12 repelling beads joined by 14 springs

Classical beads a to l move in three dimensions. Each of the springs ab, bc, bl, cd, ci, de, df, fg, fl, gh, gi, ij, jk, jl has the energy r²/2, and each of the 66 pairs of beads adds 1/r, r being their distance. Springs can cross. Enclose the lowest energy E₀.

Bounds are rounded outwards (lower ones down, upper ones up), the best c down, and energies in other dimensions up. Gaps come from the printed bounds.

For any w > 0, 1/r ≥ m(w) − wr²/2 with m = (3/2)w^(1/3), and equality at w = 1/r³. Giving each pair a weight w leaves Σ m(w) plus a quadratic form in the positions, with the matrix Ω = L − L(w), where L is the springs' graph Laplacian and L(w) that of the weights. So Ω ⪰ 0 proves E₀ ≥ Σ m(w).

Equal weights. The degrees are 1, 3, 3, 3, 1, 3, 3, 1, 3, 3, 1, 3, and det(λ − L) = λ(λ − 2)(λ² − 4λ + 2)(λ² − 6λ + 6)(λ³ − 8λ² + 16λ − 6)². Its lowest nonzero root, 0.48586, must cover the eigenvalue 12w of L(w), so w = 0.04048 (rounded down) and E₀ ≥ 33.99.

Paths. There are 14, 24, 18, 8, 2 pairs at graph distances D = 1, 2, 3, 4, 5. Try w = c/D³. By Cauchy–Schwarz a pair's r² is at most D times the sum of r² along a shortest path, so it loads each spring there by c/D², shared equally among such paths. The loads, divided by c, are
ci fl: 1 + 4/4 + 5/9 + 2/16 + 1/25 = 2.7206
bc bl cd df fg gi ij jl: 1 + 4/4 + (7/2)/9 + 2/16 + (1/2)/25 = 2.5339
ab de gh jk: 1 + 2/4 + 4/9 + 3/16 + 1/25 = 2.1719
Loads up to 1 keep Ω ⪰ 0, so c ≈ 0.3676. The unrounded c gives m ≈ 1.0745, 0.5372, 0.3582, 0.2686, 0.2149 and E₀ ≥ 36.96. Testing Ω directly allows c = 0.481, for 40.42.

Free weights. E is convex in the Gram matrix of the beads, so its minimum in 11 dimensions is easy to find, and its unrounded distances give the best w, here rounded down.
pairs | D | r | w | m
ab de gh jk | 1 | 1.306 | 0.448 | 1.147759
bc bl cd df fg gi ij jl | 1 | 1.409 | 0.357 | 1.064096
ci fl | 1 | 1.584 | 0.251 | 0.946199
ac al ce ef fh hi ik kl | 2 | 2.593 | 0.0573 | 0.578286
bd bj dg gj | 2 | 2.435 | 0.0692 | 0.615829
bf bi cg cj di dl fj gl | 2 | 2.417 | 0.0708 | 0.620539
cf cl fi il | 2 | 1.594 | 0.246 | 0.939874
ad aj be bk dh eg gk hj | 3 | 3.483 | 0.0236 | 0.430258
af ai ch ck ei el fk hl | 3 | 3.675 | 0.0201 | 0.407840
bg dj | 3 | 3.443 | 0.0245 | 0.435659
ae ak eh hk | 4 | 4.282 | 0.0127 | 0.349966
ag bh dk ej | 4 | 4.749 | 0.00933 | 0.315780
ah ek | 5 | 6.055 | 0.0045 | 0.247645
Ω has the diagonal 0.311, 1.477, 1.247, 1.477, 0.311, 1.247, 1.477, 0.311, 1.247, 1.477, 0.311, 1.247, and exact elimination finds only the positive pivots 0.311, 0.496, 0.646, 1.02, 0.07, 0.347, 0.759, 0.003, 0.1, 0.07, 0.003. So E₀ ≥ 41.543. Weights of 14 digits (0.01 s) give 41.571497, and with the best of 150 descents in 3D,
41.571497 ≤ E₀ ≤ 41.571498.

Relative to the upper bound, the gap is 18% with equal weights, 11% with paths, 2.8% with the best c and under 0.0001% with free weights. The relaxed optimum spans 3 dimensions (numerically), with Σx² = 25.5, 25.5, 1.29 along its principal axes. The best energies found in 1D (61.0115) and in 2D (41.8537) obey the same bound.